Quantum free energy of two coupled double wells at T = 1/3

With ħ and Boltzmann's constant 1, H = (p_x² + p_y²)/2 + V on the whole plane, and V = −x² − (1/2)xy − y² + (1/4)x⁴ + (1/4)y⁴. Bound F = −T ln Z, where Z = tr e^(−H/T).

Bounds are rounded outwards (lower ones down, upper ones up), and the gaps between them come from the printed numbers, unless stated otherwise.

Take a Gaussian state centred at (53/40, 53/40) with covariances [1/4, 1/40; 1/40, 1/4] in position and [31/30, −1/10; −1/10, 31/30] in momentum. By Wick, ⟨x⁴⟩ ≈ 5.9031566, ⟨y⁴⟩ ≈ 5.9031566, ⟨x²⟩ ≈ 2.005625, ⟨xy⟩ ≈ 1.780625 and ⟨y²⟩ ≈ 2.005625, so ⟨H⟩ ≈ 1.0333333 + 1.4757892 + 1.4757892 − 2.0056250 − 0.8903125 − 2.0056250 ≈ −0.916651. The covariances' product has eigenvalues (n + ½)² = 51/200, 77/300, and those Bose occupations give the entropy S = Σ[(n + 1)ln(n + 1) − n ln n] ≈ 0.071246. Any state has ⟨H⟩ − TS ≥ F (Gibbs–Bogoliubov), so F ≤ −0.9403.

Oscillator states |n,m⟩ of frequencies 2 and 2 about (4/3, 4/3) have ⟨H⟩ ≈ 0.093750n² + 0.093750m² + 1.9271n + 1.9271m − 0.93711, whose lowest values are −0.937, 1.084, 1.084, 3.105, 3.292, 3.292. By Peierls's inequality their Boltzmann factors sum to at most Z, so all those with n, m ≤ 17 together give F ≤ −0.9386.

From below, V = (2/7)x² − (1/2)xy + (2/7)y² − 162/49 + P with P = (1/4)(x² − 18/7)² + (1/4)(y² − 18/7)² ≥ 0. Dropping P lowers every level, and leaves a harmonic well with floor −162/49, Hessian [4/7, −1/2; −1/2, 4/7] and ω² = 1/14, 15/14. The floor plus Σ T ln(2 sinh(ω/2T)), about −3.30612 − 0.06476 + 0.50227, gives F ≥ −2.8687.

Golden–Thompson, tr e^(A+B) ≤ tr e^A e^B, puts F above its classical value: Z ≤ (T/2π) ∫e^(−V/T). The first factor is 0.05305, and interval arithmetic puts the integral at most 9848.4, so F ≥ −2.0862.

Jensen's inequality for paths about their centroid (Feynman–Hibbs) smears V with variance 1/(12T) = 1/4 into (1/4)x⁴ + (1/4)y⁴ − (5/8)x² − (1/2)xy − (5/8)y² − 13/32. The same formula then bounds Z from below, with an integral of at least 442.16, so F ≤ −1.0517.

Another split, picked for its gap in a larger basis, is V = x² − (1/2)xy + y² − 8 + P with P = (1/4)(x² − 4)² + (1/4)(y² − 4)². Now keep P, and let Π project on the harmonic well's states of few quanta. The levels of ΠHΠ bound F from above. Replacing P by the smaller PΠ(ΠPΠ)⁻¹ΠP (Bazley–Fox) bounds it from below, and changes only finitely many harmonic levels, so the rest sum exactly. Gaps are relative to the estimated mean energy above V's minimum, Δ ≈ 2.16.
quanta | states | F ≥ | F ≤ | gap/Δ | time
1 | 3 | −4.333 | −0.086 | 197% | <0.01 s
2 | 6 | −3.230 | −0.653 | 119% | <0.01 s
4 | 15 | −1.532 | −1.101 | 20% | <0.01 s
6 | 28 | −1.293 | −1.219 | 3.4% | 0.01 s
8 | 45 | −1.264 | −1.248 | 0.74% | 0.02 s
12 | 91 | −1.25796 | −1.25727 | 0.032% | 0.04 s
16 | 153 | −1.257755 | −1.257719 | 0.0017% | 0.08 s
22 | 276 | −1.2577430 | −1.2577424 | 2.8×10⁻⁵% | 0.3 s
With 28 states the first levels lie in [−1.06, −1.00], [−1.04, −0.93], [−0.03, 0.05], [0.14, 0.20], [0.59, 0.81], [0.74, 0.88]. With the first split, 45 states would leave an unrounded gap of 33% of Δ. That split's harmonic bound beats the first row's lower bound.

These are the bounds on F over a range of temperatures, with each simple method's parameters chosen anew.
T | harmonic: F ≥ | classical: F ≥ | 276 states | Gaussian: F ≤ | Peierls: F ≤ | Hibbs: F ≤
2/3 | −3.480 | −2.099 | [−1.661, −1.660] | −1.011 | −1.007 | −1.616
1/3 | −2.869 | −2.087 | [−1.258, −1.257] | −0.940 | −0.938 | −1.051
1/6 | −2.677 | −2.366 | [−1.130, −1.129] | −0.939 | −0.937 | −0.537
1/12 | −2.617 | −2.629 | [−1.073, −1.072] | −0.939 | −0.937 | −0.085